Four estimates tested against bounds for hard-core bosons on a graph of six sites and eight bonds

The bonds ⟨ij⟩ are 1–2, 1–3, 2–4, 3–4, 3–5, 3–6, 4–5, 4–6. N bosons, at most one to a site, have H = Σ [V nᵢnⱼ − t(bᵢ†bⱼ + bⱼ†bᵢ)]. On which side of the lowest eigenvalue E₀ do the usual estimates from three moments of a state φ fall?
  (a) N = 4; t = 1 on 1–2, 1–3, 2–4, 3–4 and 2 elsewhere; V = −4 on 1–2, 3–4, 6 on 1–3, 2–4 and 4 elsewhere; φ is spread over all configurations
  (b) N = 4; t = 2 on 1–2, 1–3, 2–4 and 1 elsewhere; V = 3 on 3–4, 2 on 1–2, 1–3, 2–4 and −2 elsewhere; φ is built from a configuration of lowest energy

Bounds are rounded outwards (lower ones down, upper ones up), while estimates and Ritz values are rounded to the nearest. Percentages come from the rounded numbers as printed.

(a) No off-diagonal element is positive, so by Perron–Frobenius some ground state is nonnegative and has every symmetry. Up to the site permutations (5 6) and (1 2)(3 4), the amplitudes (with their weights) are ψ₁ on 111100 (1), ψ₂ on 111010 (4), ψ₃ on 110011 (1), ψ₄ on 101110 (4), ψ₅ on 101011 (2), ψ₆ on 100111 (2), ψ₇ on 001111 (1). The weight w counts the configurations that share an amplitude. H is symmetric for the squared norm Σ wψ², and ⟨H⟩ = Σ wψ(Hψ)/Σ wψ². On the amplitudes, H acts as
  (Hψ)₁ = 4ψ₁ − 8ψ₂
  (Hψ)₂ = −2ψ₁ + 5ψ₂ − 2ψ₃ − ψ₄
  (Hψ)₃ = −8ψ₂ − 4ψ₃ − 2ψ₆
  (Hψ)₄ = −ψ₂ + 9ψ₄ − 2ψ₅ − 2ψ₆
  (Hψ)₅ = −4ψ₄ + 14ψ₅ − 2ψ₆
  (Hψ)₆ = −ψ₃ − 4ψ₄ − 2ψ₅ + 8ψ₆ − ψ₇
  (Hψ)₇ = −2ψ₆ + 12ψ₇

φ = (1, 1, 1, 1, 1, 1, 1) has Hφ = (−4, 0, −14, 4, 8, 0, 10) and H²φ = (−16, 32, 56, 20, 96, −28, 120). Its means of H, H² and H³ are 24/15, 504/15, 2336/15, so its energy is η = 8/5, with variance σ² = 776/25 and third central moment κ = 992/375. In the span of φ and Hφ, the Ritz values are η + y ± √(y² + σ²) with y = κ/(2σ²), here 478/291 ± √(3844/2117025 + 776/25) ≈ −3.929, 7.214, and φ's squared overlap with the lower state is p = [1 + y/√(y² + σ²)]/2 ≈ 0.504.

For any positive ψ, the lowest level is a weighted average of the entry-by-entry ratios Hψ/ψ, as the overlap of ψ with that nonnegative ground state shows. So the least ratio is a lower bound (Barta), while ⟨H⟩ is an upper bound. ψ = (9, 11, 50, 2, 1, 5, 1) gives Hψ = (−52, −65, −298, −5, −4, −21, 2), with ratios of about −5.78, −5.91, −5.96, −2.5, −4, −4.2, 2. The least gives E₀ ≥ −5.96, and ⟨H⟩ = (−468 − 2860 − 14900 − 40 − 8 − 210 + 2)/(81 + 484 + 2500 + 16 + 2 + 50 + 1) = −9242/1567 ≤ −5.8978.

Hence −5.96 ≤ E₀ ≤ −5.8978, a gap of 3.3% of the trial energy's depth below the best unsymmetrized configuration (at −4). Numerically (uncertified) E₀ ≈ −5.9099, so the lower bound has 81% of the slack.

Set against that enclosure, the estimates from φ (with the Ritz values and p unrounded) are
  Weinstein, η − σ: −3.971, above E₀
  Temple, η − σ²/(β − η) with the upper Ritz value for β: −3.929, above E₀
  Davidson, which multiplies the lower Ritz value's gain on η by 2 − p: −6.672, below E₀
  connected moments, η − σ⁴/κ: −362.619, below E₀
Temple's formula has returned the lower Ritz value, an upper bound: it needs a β that is at most the second level. Weinstein's interval η ± σ always holds some level, but here not the lowest.

(b) Now
  (Hψ)₁ = 9ψ₁ − 4ψ₂
  (Hψ)₂ = −ψ₁ + ψ₂ − ψ₃ − 2ψ₄
  (Hψ)₃ = −4ψ₂ + 2ψ₃ − 4ψ₆
  (Hψ)₄ = −2ψ₂ − ψ₄ − ψ₅ − ψ₆
  (Hψ)₅ = −2ψ₄ − 2ψ₅ − 3ψ₆
  (Hψ)₆ = −2ψ₃ − 2ψ₄ − 3ψ₅ − 4ψ₆ − 2ψ₇
  (Hψ)₇ = −4ψ₆ − 5ψ₇

φ = (0, 0, 0, 0, 0, 0, 1) has Hφ = (0, 0, 0, 0, 0, −2, −5) and H²φ = (0, 0, 8, 2, 6, 18, 33). Its means of H, H² and H³ are −5, 33, −237, so η = −5, with σ² = 8 and κ = 8. The Ritz values are −9/2 ± √(1/4 + 8) ≈ −7.372, −1.628, and p ≈ 0.587.

ψ = (2, 5, 23, 12, 28, 56, 59) gives Hψ = (−2, −44, −198, −106, −248, −496, −519), with ratios of about −1, −8.8, −8.61, −8.83, −8.86, −8.86, −8.80. The least gives E₀ ≥ −62/7 ≥ −8.8572, and ⟨H⟩ = (−4 − 880 − 4554 − 5088 − 13888 − 55552 − 30621)/(4 + 100 + 529 + 576 + 1568 + 6272 + 3481) ≤ −8.8257.

Hence −8.8572 ≤ E₀ ≤ −8.8257, a gap of 0.82% of the trial energy's depth below the best unsymmetrized configuration (at −5). Numerically E₀ ≈ −8.8272, so the lower bound has 95% of the slack.

Set against that enclosure, the estimates from φ (with the Ritz values and p unrounded) are
  Weinstein: −7.828, above E₀
  Temple: −7.372, above E₀
  Davidson: −8.352, above E₀
  connected moments: −13.000, below E₀